Handy–Bessis bounds for the well x⁶ + 2x⁵ − x⁴ + 8x

A particle on the whole line has H = p² + V, with V = x⁶ + 2x⁵ − x⁴ + 8x and ħ = 2m = 1. Bound the lowest level, E₀.

Bounds, including derived ones, are rounded outwards (lower ones down, upper ones up). Widths come from the printed numbers.

The lowest state has no node, so μₜ = ∫xᵗψ dx are the moments of a positive measure. For a test function h, (H − E)h = R with
  R = −h″ + (x⁶ + 2x⁵ − x⁴ + 8x − E)h.
At E = E₀, ∫Rψ dx = 0. Taking h = xᵗ gives
  μₜ₊₆ + 2μₜ₊₅ − μₜ₊₄ + 8μₜ₊₁ − Eμₜ − t(t − 1)μₜ₋₂ = 0
With μ₀ = 1, in terms of E, μ₁, μ₂, μ₃, μ₄ and μ₅,
  μ₆ = E − 8μ₁ + μ₄ − 2μ₅
  μ₇ = −2E + 16μ₁ + Eμ₁ − 8μ₂ − 2μ₄ + 5μ₅
  μ₈ = 2 + 5E − 40μ₁ − 2Eμ₁ + 16μ₂ + Eμ₂ − 8μ₃ + 5μ₄ − 12μ₅
  μ₉ = −4 − 12E + 102μ₁ + 5Eμ₁ − 40μ₂ − 2Eμ₂ + 16μ₃ + Eμ₃ − 20μ₄ + 29μ₅

Their Hankel matrix must be positive. For instance,
  μ₄μ₆ − μ₅² = Eμ₄ − 8μ₁μ₄ + μ₄² − 2μ₄μ₅ − μ₅² ≥ 0
Where that fails, some h has R > 0, which the integral above forbids at E₀. At E = −28.2,
  h = x⁴ + 8x³ + 23x² + 28.2x + 12.88
  h″ = 12x² + 48x + 46
  R = x¹⁰ + 10x⁹ + 38x⁸ + 66.2x⁷ + 46.28x⁶ + 5.56x⁵ + 79.32x⁴ + 409.6x³ + 862.2x² + 850.28x + 317.216
R is positive, with minimum 0.069 at x ≈ −2.07. As h > 0 too, the local energy E + R/h exceeds E, and E₀ > −28.2 (Barta).
At E = −22,
  h = x⁸ + 11x⁷ + 48x⁶ + 106x⁵ + 128x⁴ + 94.4x³ + 63.2x² + 47.8x + 19.92
  h″ = 56x⁶ + 462x⁵ + 1440x⁴ + 2120x³ + 1536x² + 566.4x + 126.4
  R = x¹⁴ + 13x¹³ + 69x¹² + 191x¹¹ + 292x¹⁰ + 252.4x⁹ + 234x⁸ + 705.8x⁷ + 1900.32x⁶ + 2886.04x⁵ + 2111.28x⁴ + 462.4x³ + 236.8x² + 644.56x + 311.84
R is positive, with minimum 0.18 at x ≈ −2.33. Here h changes sign at x ≈ −2.61 and −1.31. Kept only where h < 0, so that hR < 0, the test function is a trial state of energy below E, so E₀ < −22.
The table has the best bounds found as more moments are used, each with an exactly checked h. Diagonalization guides the search for E. The interval's width is relative to the first excitation energy, E₁ − E₀ ≈ 13.1.

moments up to | matrix size | E₀ | width | seconds
x⁶ | 4 | ≥ −32.4 | — | 0.01
x⁸ | 5 | ≥ −32.4 | — | 0.02
x¹⁰ | 6 | ≥ −28.0 | — | 0.02
x¹² | 7 | [−26.8, −11.8] | 1.1 | 0.03
x¹⁴ | 8 | [−26.4, −22.7] | 0.28 | 0.03
x¹⁶ | 9 | [−25.1, −22.7] | 0.18 | 0.03
x²⁰ | 11 | [−24.72, −24.19] | 0.040 | 0.05
x²⁴ | 13 | [−24.404, −24.27] | 0.010 | 0.07
x²⁸ | 15 | [−24.374, −24.345] | 0.0022 | 0.1
x³² | 17 | [−24.3635, −24.3575] | 4.6×10⁻⁴ | 0.1
x⁴⁰ | 21 | [−24.35974, −24.35949] | 1.9×10⁻⁵ | 0.3

Any positive factor may multiply both the measure and the test function, which changes the recursion. With moments up to x²⁰, and factors scaled to the diagonalized state's size:

factor | E₀ | width
exp(−0.03x²) | [−24.71, −24.18] | 0.040
exp(−0.07x²) | [−24.69, −24.17] | 0.040
exp(−0.2x²) | [−24.59, −24.07] | 0.040
exp(−0.003x⁴) | [−24.69, −24.20] | 0.037
exp(−0.008x⁴) | [−24.63, −24.20] | 0.033
exp(−0.02x⁴) | [−24.50, −24.20] | 0.023

With the factor exp(−0.02x⁴),
  R = −h″ + 0.16x³h′ + (0.9936x⁶ + 2x⁵ − x⁴ + 0.24x² + 8x − E)h
  0.9936μₜ₊₆ + 2μₜ₊₅ − μₜ₊₄ + 0.08(2t + 3)μₜ₊₂ + 8μₜ₊₁ − Eμₜ − t(t − 1)μₜ₋₂ = 0
At E = −26,
  h = x⁶ + 9x⁵ + 32x⁴ + 58x³ + 58x² + 31.5x + 7.835
  h′ = 6x⁵ + 45x⁴ + 128x³ + 174x² + 116x + 31.5
  h″ = 30x⁴ + 180x³ + 384x² + 348x + 116
  R = 0.9936x¹² + 10.9424x¹¹ + 48.7952x¹⁰ + 112.6288x⁹ + 142.8288x⁸ + 106.6584x⁷ + 138.944856x⁶ + 515.93x⁵ + 1290.645x⁴ + 1804.6x³ + 1377.8804x² + 533.68x + 87.71
R is positive, with minimum 0.040 at x ≈ −2.05. Also h > 0, so E₀ > −26.
At E = −22.4,
  h = x⁸ + 12x⁷ + 58x⁶ + 145x⁵ + 202x⁴ + 161.6x³ + 81.6x² + 36.7x + 13.54
  h′ = 8x⁷ + 84x⁶ + 348x⁵ + 725x⁴ + 808x³ + 484.8x² + 163.2x + 36.7
  h″ = 56x⁶ + 504x⁵ + 1740x⁴ + 2900x³ + 2424x² + 969.6x + 163.2
  R = 0.9936x¹⁴ + 13.9232x¹³ + 80.6288x¹² + 248.072x¹¹ + 434.2272x¹⁰ + 443.88576x⁹ + 390.27776x⁸ + 921.66512x⁷ + 2586.213344x⁶ + 4466.732x⁵ + 4109.756x⁴ + 1387.32x³ − 299.3104x² − 39.2x + 140.096
R is positive, with minimum 0.090 at x ≈ −2.38. Here h changes sign at x ≈ −2.70 and −1.33, so E₀ < −22.4.

moments up to | E₀ with this factor | width | seconds
x⁶ | ≥ −31.8 | — | 0.01
x⁸ | [−30.9, 27.9] | 4.5 | 0.03
x¹⁰ | [−28.3, −11.7] | 1.3 | 0.02
x¹² | [−25.8, −16.4] | 0.72 | 0.03
x¹⁴ | [−25.7, −23.0] | 0.21 | 0.03
x¹⁶ | [−25.1, −23.8] | 0.099 | 0.04
x²⁰ | [−24.50, −24.20] | 0.023 | 0.05
x²⁴ | [−24.382, −24.321] | 0.0047 | 0.08
x²⁸ | [−24.368, −24.3565] | 8.8×10⁻⁴ | 0.1
x³² | [−24.3602, −24.3581] | 1.6×10⁻⁴ | 0.2
x⁴⁰ | [−24.359616, −24.359558] | 4.4×10⁻⁶ | 0.3

E₀ is concave in the coefficient of x⁶ in V, with slope ⟨x⁶⟩. The same method gives E₀ ≥ −24.78265 at 0.994 and E₀ ≥ −23.948646 at 1.006. The chords to E₀ ≤ −24.359558 at 1 put ⟨x⁶⟩ in [68.4, 70.6], and diagonalization gives 69.5.

Let E* be the lowest level for V = x⁶ + 2x⁵ − 0.5x⁴ + 8x. With test functions exp(−0.02x⁴) h,
  R = −h″ + 0.16x³h′ + (0.9936x⁶ + 2x⁵ − 0.5x⁴ + 0.24x² + 8x − E)h
  0.9936μₜ₊₆ + 2μₜ₊₅ − 0.5μₜ₊₄ + 0.08(2t + 3)μₜ₊₂ + 8μₜ₊₁ − Eμₜ − t(t − 1)μₜ₋₂ = 0
  μ₆ = (1250E − 10000μ₁ − 300μ₂ + 625μ₄ − 2500μ₅)/1242
  μ₇ = (−1562500E + 12500000μ₁ + 776250Eμ₁ − 5835000μ₂ − 310500μ₃ − 781250μ₄ + 3513125μ₅)/771282
At E = −19,
  h = x⁶ + 8x⁵ + 25x⁴ + 40x³ + 37x² + 20.3x + 5.83
  h′ = 6x⁵ + 40x⁴ + 100x³ + 120x² + 74x + 20.3
  h″ = 30x⁴ + 160x³ + 300x² + 240x + 74
  R = 0.9936x¹² + 9.9488x¹¹ + 40.34x¹⁰ + 85.744x⁹ + 105.4632x⁸ + 90.49008x⁷ + 132.892688x⁶ + 382.31x⁵ + 782.805x⁴ + 904.12x³ + 566.7992x² + 192.34x + 36.77
R is positive, with minimum 0.065 at x ≈ −1.94. Also h > 0, so E* > −19.
At E = 0,
  h = x⁴ − 3x² + 10x + 4
  h′ = 4x³ − 6x + 10
  h″ = 12x² − 6
  R = 0.9936x¹⁰ + 2x⁹ − 3.4808x⁸ + 3.936x⁷ + 26.3544x⁶ + 11x⁵ − 3.68x⁴ − 20x³ + 68.96x² + 32x + 6
R is positive, with minimum 2.5 at x ≈ −0.214. Here h changes sign at x ≈ −2.52 and −0.362, so E* < 0.
Moments up to x⁴⁰ put E* in [−17.442902, −17.442866], and E* − E₀ in [6.916656, 6.916750].